Sturmian bounds for H₇⁶⁺ as a piece of the body-centred cubic lattice

Nuclei 1–7, each of charge 1, are fixed at (0,0,1), (0,2,1), (1,1,0), (1,3,2), (2,0,1), (2,2,1) and (3,1,2), in units of 1.2/√3. An electron in ℝ³, at distances r₁, …, r₇ from them, has H = −½Δ − 1/r₁ − … − 1/r₇ in atomic units. We enclose its ground energy E.

Bounds are rounded outwards (lower ones down, upper ones up), and the ratios Mv/v up for E's lower bound and down for its upper one. Gaps and percentages of −E come from the printed bounds.

The point group Cs makes the sites within {2,5} and {4,7} equivalent. The table gives the distances Rᵢⱼ, the potential of the other charges Zⱼ, and ⟨H⟩ (rounded up) in each nucleus's own 1s orbital. Distances, overlaps and matrices are shown rounded, but used unrounded.
site | to 1 | to 2 | to 3 | to 4 | to 5 | to 6 | to 7 | Σ Zⱼ/Rᵢⱼ | 1s energy
1 | 0 | 1.39 | 1.2 | 2.30 | 1.39 | 1.96 | 2.30 | 3.66 | −3.71
2 | 1.39 | 0 | 1.2 | 1.2 | 1.96 | 1.39 | 2.30 | 4.06 | −3.96
3 | 1.2 | 1.2 | 0 | 1.96 | 1.2 | 1.2 | 1.96 | 4.35 | −4.12
4 | 2.30 | 1.2 | 1.96 | 0 | 2.30 | 1.2 | 1.96 | 3.56 | −3.63
6 | 1.96 | 1.39 | 1.2 | 1.2 | 1.39 | 0 | 1.2 | 4.45 | −4.20
Site 6 gives E ≤ −4.20, and merging all 7 units of charge gives E ≥ −24.5.

In the inner product of −½Δ + k²/2, k/rᵢ = Σₙ Pᵢₙ/n, where Pᵢₙ projects on the n² Sturmians of shell n about site i (hydrogen orbitals, all with exponent k). So H ≥ −k²/2 exactly when K = Σ ZᵢPᵢₙ/n is at most k (Birman–Schwinger). Past shell N, replacing 1/n by 1/(N+1) raises K and gives a lower bound on E, while replacing it by 0 gives an upper bound. As Σₙ Pᵢₙ = 1, either leaves a finite matrix.

For N = 1, K ≤ 3.5 + ½Σ ZᵢPᵢ₁, and that sum's nonzero eigenvalues are those of Mᵢⱼ = S(Rᵢⱼ)Zⱼ, with the overlap S(R) = (1+kR)e^(−kR). For a positive v, the top one lies between the least and greatest (Mv)ᵢ/vᵢ (Collatz–Wielandt). At k = 4.1, S(1.2) = 0.043, S(1.39) = 0.023, S(1.96) = 0.0029 and S(2.30) = 0.00084. Here are M, with its columns summed over equivalent sites, and a v:
M | 1 | 2,5 | 3 | 4,7 | 6 | v | Mv/v
1 | 1 | 0.046 | 0.043 | 0.002 | 0.003 | 1 | 1.094
2 | 0.023 | 1.003 | 0.043 | 0.044 | 0.023 | 1 | 1.136
3 | 0.043 | 0.086 | 1 | 0.006 | 0.043 | 1 | 1.179
4 | 0.001 | 0.044 | 0.003 | 1.003 | 0.043 | 1 | 1.094
6 | 0.003 | 0.046 | 0.043 | 0.086 | 1 | 1 | 1.179
So K ≤ 3.5 + 1.179/2 ≤ 4.1, and E ≥ −8.405.
For the upper bound, K ≥ Σ ZᵢPᵢ₁. At k = 2.05, S(1.2) = 0.296, S(1.39) = 0.224, S(1.96) = 0.090 and S(2.30) = 0.051. Here are M, with its columns summed over equivalent sites, and a v:
M | 1 | 2,5 | 3 | 4,7 | 6 | v | Mv/v
1 | 1 | 0.449 | 0.296 | 0.103 | 0.090 | 4 | 2.242
2 | 0.224 | 1.090 | 0.296 | 0.347 | 0.224 | 5 | 2.171
3 | 0.296 | 0.591 | 1 | 0.181 | 0.296 | 6 | 2.105
4 | 0.051 | 0.347 | 0.090 | 1.090 | 0.296 | 4 | 2.154
6 | 0.090 | 0.449 | 0.296 | 0.591 | 1 | 6 | 2.123
So K reaches 2.105 ≥ 2.05, and E ≤ −2.10125.

More shells, with k tuned, give these bounds in interval arithmetic. Only functions invariant under Cs are needed, as the ground state is positive.
N | functions | tail 7/(N+1) | lower | upper | gap/(−E) | time
1 | 5 | 7/2 | −8.29 | −2.20 | 118% | 30 ms
2 | 22 | 7/3 | −5.65 | −3.61 | 40% | 20 ms
3 | 58 | 7/4 | −5.26 | −4.62 | 12% | 30 ms
4 | 120 | 7/5 | −5.20 | −5.04 | 3.1% | 40 ms
6 | 350 | 1 | −5.175 | −5.149 | 0.50% | 0.1 s
8 | 768 | 7/9 | −5.170 | −5.158 | 0.23% | 0.5 s
11 | 1870 | 7/12 | −5.1675 | −5.1626 | 0.095% | 3.4 s
From N = 6 to 11 the gap falls like N^−2.8. The upper bound passes site 6's −4.20 by N = 3. An uncertified Ritz calculation in 337 Gaussians gives −5.1657.

A cut only misprices the weight beyond it. Here, uncertified, are the N = 11 trial state's weights ⟨Pᵢₙ⟩ in percent, the Gaussians' ⟨1/rᵢ⟩ = −∂E/∂Zᵢ, and the same derivative of the N = 2 lower bound.
site | n=1 | 2 | 3 | 4 | 5 | n>5 | ⟨1/rᵢ⟩ | at N=2
1 | 7.9 | 24.8 | 37.7 | 22.4 | 4.6 | 2.6 | 0.784 | 1.05
2 | 15.1 | 33.1 | 34.5 | 13.6 | 2.0 | 1.7 | 0.930 | 1.19
3 | 25.9 | 41.5 | 25.9 | 4.8 | 0.9 | 1.0 | 1.12 | 1.40
4 | 5.8 | 20.1 | 35.3 | 27.1 | 8.3 | 3.4 | 0.721 | 0.995
6 | 27.4 | 40.3 | 25.2 | 5.5 | 0.6 | 1.0 | 1.14 | 1.36
So ⟨−½Δ⟩ ≈ −5.166 + 0.784 + 2×0.930 + 1.12 + 2×0.721 + 1.14 ≈ 1.2. Cutting only some sites from 8 shells to 2 drops the lower bound from −5.170 to −5.363 for {4,7} (3.7% of −E), −5.250 for {2,5} (1.5%), −5.239 for {1} (1.3%), −5.188 for {6} (0.35%) and −5.187 for {3} (0.33%).

Taking one nucleus away, with the others fixed, releases its repulsion less the rise in E:
removed | N | new E | repulsion lost | net energy released
1 | 9 | [−4.4632, −4.4560] | [3.6574, 3.6575] | [2.945, 2.959]
2 | 7 | [−4.362, −4.347] | [4.0555, 4.0556] | [3.235, 3.255]
3 | 9 | [−4.2077, −4.2000] | [4.3539, 4.3540] | [3.386, 3.400]
4 | 9 | [−4.5148, −4.5077] | [3.5576, 3.5577] | [2.897, 2.910]
6 | 9 | [−4.1998, −4.1919] | [4.4536, 4.4537] | [3.478, 3.491]
Losing nucleus 6 provably releases most among these.